Delsarte–Yudin and Cohn–Woo three-point bounds for 59 particles on the sphere S¹⁰ with the image-screened repulsion 1/r − 1/√(r² + 0.36)

N = 59 classical particles lie on the unit sphere in ℝ¹¹, and r is the chord between two. The energy E sums 1/r − 1/√(r² + 0.36) over all 1711 pairs, and E₀ is its minimum.

Bounds are rounded outwards (lower ones down, upper ones up). The percentages that pairs and triples leave or close come from the printed bounds.

Write 1/r − 1/√(r² + 0.36) as f(t), with t = x·y = 1 − r²/2. The zonal polynomials of S¹⁰ are P₁ = t, P₂ = (11t² − 1)/10, P₃ = (13t³ − 3t)/10, P₄ = (65t⁴ − 26t² + 1)/40, … By the addition theorem, each structure factor S_k = 1 + (2/59) Σ_pairs P_k(t) is a sum of squares. For h = Σ c_k P_k,
E = 1740.5 c₀ − 29.5 h(1) + Σ_pairs (f − h) + 29.5 Σ_(k≥1) c_k S_k,
so E₀ ≥ 1740.5 c₀ − 29.5 h(1) if h ≤ f and c₁, c₂, … ≥ 0.

Where should h touch f? The uniform moments are ⟨t^j⟩ = 0, 1/11, 0, 3/143, … If S₁ to S_m vanished, a particle's 58 partners would have Σ t^j = 59⟨t^j⟩ − 1 = −1, 48/11, −1, 34/143, … up to j = m. Rule m, the Gauss or Radau quadrature for these sums, puts w partners at each root t of a polynomial. As f's derivatives are nonnegative, its Hermite interpolant there is an h ≤ f. Each has c_k ≥ 0, and proves E₀ ≥ 29.5 Σ w f. The last column is the rule's own 1 + Σ w P_(m+1)(t), which no real configuration can make negative. All entries are calculated from the unrounded t and w.
m | polynomial | t (w) | f(t) | lower bound | S_(m+1)
1 | 58t + 1 | −0.017 (58) | 0.05485 | 93.8 | −4.8
2 | (t + 1)(627t − 37) | −1 (4.18), 0.059 (53.82) | 0.02109, 0.06108 | 99.58 | −4.1
3 | 517t² + 110t − 37 | −0.394 (20.02), 0.182 (37.98) | 0.03527, 0.07395 | 103.683 | 0.47
At m = 4 the rule needs w = −0.65 at t = −1. Rule 3 has S₅ = 1.7, S₆ = 1.3, S₇ = 0.62, S₈ = 0.92, S₉ = 1.1, and nothing negative up to k = 16, so by duality those degrees add nothing.

For an explicit h of degree 3, round the nodes to −0.4, −0.4, 0.2, 0.2 (doubled where h is tangent). Calculated unrounded and shown to 7 decimals, f's divided differences are
order 0: 0.0350704, 0.0350704, 0.0762837, 0.0762837
order 1: 0.0354134, 0.0686889, 0.1296744
order 2: 0.0554591, 0.1016425
order 3: 0.0769723
h = 0.0350704 + 0.0354134(t + 0.4) + 0.0554591(t + 0.4)² + 0.0769723(t + 0.4)²(t − 0.2)
= 0.0556461 + 0.0797807t + 0.1016425t² + 0.0769723t³
= 0.0648863 + 0.0975436 P₁ + 0.0924023 P₂ + 0.0592094 P₃.
Here f − h = (t + 0.4)²(t − 0.2)² f⁽⁴⁾(ξ)/24 ≥ 0, h(1) = 0.3140416 and E₀ ≥ 103.67.

Could real particles follow rule 3? Call its shells A, B. The polynomials ℓ_a = Σ ℓ_ak P_k that are 1 on shell a and 0 on the others are 0.3152 − 1.7367 P₁, 0.6848 + 1.7367 P₁. Sums of their products would be uniform averages, so a pair in shell c, at t, would carry 59 Σ ℓ_ak ℓ_bk P_k(t)/n_k − ℓ_a(1)δ_bc − ℓ_b(1)δ_ac triangles with the other sides a and b, where n_k = 1, 11 counts harmonics. The table uses the unrounded t and ℓ.
ab on c | Gram determinant | count
AA on A | 0.411 | 2.328
AB on A | 0.713 | 16.693
BB on A | 0.753 | 21.286
AA on B | 0.713 | 8.8
AB on B | 0.753 | 11.221
BB on B | 0.913 | 25.758
The counts aren't all integers. About one particle, each of its B partners would see others at azimuthal cosines −0.442 (×11.221), 0.154 (×25.758), so (from the unrounded values) their structure factors on S⁹ would start 0, 0, 0.17, 0.84, 1.66, 1.05.

For three distinct particles x, y, z let u = x·y, v = x·z, p = y·z − uv and q = (1 − u²)(1 − v²). The zonal polynomials of the azimuths about x become Q₀ = 1, Q₁ = p, Q₂ = (10p² − q)/9, Q₃ = (4p³ − pq)/3, Q₄ = (56p⁴ − 24p²q + q²)/33, Q₅ = (224p⁵ − 140p³q + 15pq²)/99, … Averaged over triples, M_k[i, j] = 57⟨u^i v^j Q_k⟩ + ⟨u^(i+j) (1 − u²)^k⟩ is positive semidefinite, by the same addition theorem, and the Gram determinant requires q ≥ p². A semidefinite program adds this up to total degree D, and interval arithmetic verifies its bound.
D | moments | nearest shells t (w) with w > 0.06, uncertified | lower bound | seconds
6 | 22 | −0.39 (20), 0.18 (38) | no gain | 0.3
8 | 40 | −0.39 (20), 0.18 (38) | no gain | 0.4
10 | 66 | −0.39 (20), 0.18 (38) | no gain | 0.7
12 | 101 | −0.39 (20), 0.18 (38) | no gain | 1.4

The best of 1000 numerical descents has, numerically, 11 kinds of site, with t from −0.567 to 0.286. Its verified energy gives 103.683 ≤ E₀ ≤ 103.921. Random positions average 116.03, so the correlation energy (the amount that the upper bound saves) is 12.11. Pairs alone leave 2.0% of the correlation energy. Triples close 0% of that at D = 6, 0% at D = 8, 0% at D = 10 and 0% at D = 12, leaving 2.0%.